Bottom of the lowest band, from local energies, in a tetragonal lattice with space group P4₂/nnm

A particle in the infinite continuum has H = −∇² + V, where

V = 1.5 C₁ + 2.5 C₂
C₁ = sin x sin z − sin y sin z
C₂ = cos x cos y cos z

The coordinates are the phases bᵢ·r of the cell's reciprocal basis, so ∇² = ∂x² + ∂y² + 1.5∂z², with energies in units of ħ²b₁²/2m. Reciprocal vectors G = (h, j, l) have integer entries, and |G|² = h² + j² + 1.5l². Bound the least energy E₀, which is measured from V's mean.

Bounds are rounded outwards (lower ones down, upper ones up). Percentages come from the printed numbers.

Term by term V ≥ −(1.5×2 + 2.5×1) = −5.5, and subdividing the cell proves V ≥ v = −3.01. To improve on E₀ ≥ −3.01, write H = (∇ + ∇S)†·(∇ + ∇S) + ε, with S real and periodic. Here ε = V + ∇²S − |∇S|² is the local energy of exp(−S). The first term is nonnegative and annihilates exp(−S), so min ε ≤ E₀ ≤ max ε (Barta).

Build S from C₁ and C₂. Each symmetrized wave C below has −∇²C = tC, so its coefficient in ∇Cᵢ·∇Cⱼ is that in CᵢCⱼ times (tᵢ + tⱼ − t)/2.

wave | t | size at most
C₁ | 2.5 | 2
C₂ | 3.5 | 1
C₃ = sin x sin y | 2 | 1
C₄ = cos 2x + cos 2y | 4 | 2
C₅ = cos 2z | 6 | 1
C₆ = cos 2x cos 2y | 8 | 1
C₇ = sin x sin y cos 2z | 8 | 1
C₈ = cos 2x cos 2z + cos 2y cos 2z | 10 | 2
C₉ = sin 2x cos y sin 2z − cos x sin 2y sin 2z | 11 | 2
C₁₀ = cos 2x cos 2y cos 2z | 14 | 1

C₁² = 1/2 − C₃ − (1/4) C₄ − (1/2) C₅ + C₇ + (1/4) C₈, so |∇C₁|² = 5/4 − (3/2) C₃ − (1/8) C₄ + (1/4) C₅ − (3/2) C₇ − (5/8) C₈
C₁C₂ = (1/4) C₉, so ∇C₁·∇C₂ = −(5/8) C₉
C₂² = 1/8 + (1/8) C₄ + (1/8) C₅ + (1/8) C₆ + (1/8) C₈ + (1/8) C₁₀, so |∇C₂|² = 7/16 + (3/16) C₄ + (1/16) C₅ − (1/16) C₆ − (3/16) C₈ − (7/16) C₁₀

For S = s₁C₁ + s₂C₂, ε has mean −1.25 s₁² − 0.4375 s₂², and its terms include C₁ times 1.5 − 2.5 s₁ and C₂ times 2.5 − 3.5 s₂.

The coefficients 0.6 and 5/7 would make ∇²S cancel V. Tuned for a term-by-term estimate, S = 0.29 C₁ + 0.71 C₂ gives
ε = −0.32566875 + 0.775 C₁ + 0.015 C₂ + 0.12615 C₃ − 0.08400625 C₄ − 0.05253125 C₅ + 0.03150625 C₆ + 0.12615 C₇ + 0.14708125 C₈ + 0.257375 C₉ + 0.22054375 C₁₀.
The waves add up to at most 3.0989 in size, so E₀ ≥ −3.425, which is no better than v.

Tuned for the true minimum, S = 0.39 C₁ + 0.44 C₂ gives
ε = −0.274825 + 0.525 C₁ + 0.96 C₂ + 0.22815 C₃ − 0.0172875 C₄ − 0.050125 C₅ + 0.0121 C₆ + 0.22815 C₇ + 0.1313625 C₈ + 0.2145 C₉ + 0.0847 C₁₀.
Subdivision proves −1.215 ≤ ε ≤ 1.06 everywhere.

Since min ε is concave in S, it can be maximized numerically, and then proved by subdivision. The listed waves join S in order of their terms' sizes in the last ε above. The shortfall is measured from the upper end of −0.6398 ≤ E₀ ≤ −0.6397, which Ritz's method and a Schur complement give in 682 fully symmetric functions (the ground state is positive, so it has that symmetry).

waves in S | rounded coefficients of C₁, C₂ | E₀ ≥ | relative shortfall | time
C₁ and C₂ | 0.38, 0.44 | −1.215 | 90% | 38 ms
+ C₈, C₉ | 0.48, 0.55 | −1.008 | 58% | 0.5 s
+ C₃, C₇, C₁₀ | 0.49, 0.56 | −0.801 | 25% | 0.4 s
+ C₄, C₅, C₆ | 0.50, 0.56 | −0.761 | 19% | 0.4 s
+ 10 more from the previous row's ε | 0.54, 0.62 | −0.684 | 6.9% | 0.6 s
+ 20 more from the previous row's ε | 0.56, 0.65 | −0.656 | 2.5% | 1.3 s

Add one wave to C₁ and C₂ and optimize again, for six of the eight others. C₃ with a rounded coefficient of 0.19 gives E₀ ≥ −0.958 (removing 45% of the shortfall), C₅ with −0.026 gives −1.082 (23%), C₇ with 0.029 gives −1.060 (27%), C₈ with 0.012 gives −1.096 (21%) and C₁₀ with −0.015 gives −1.109 (18%). C₉ removes little or nothing.

Second-order perturbation theory gives −1.5²×(1/2)/2.5 − 2.5²×(1/8)/3.5 ≈ −0.6732, which is provably too low, by about 5.2% of |E₀|.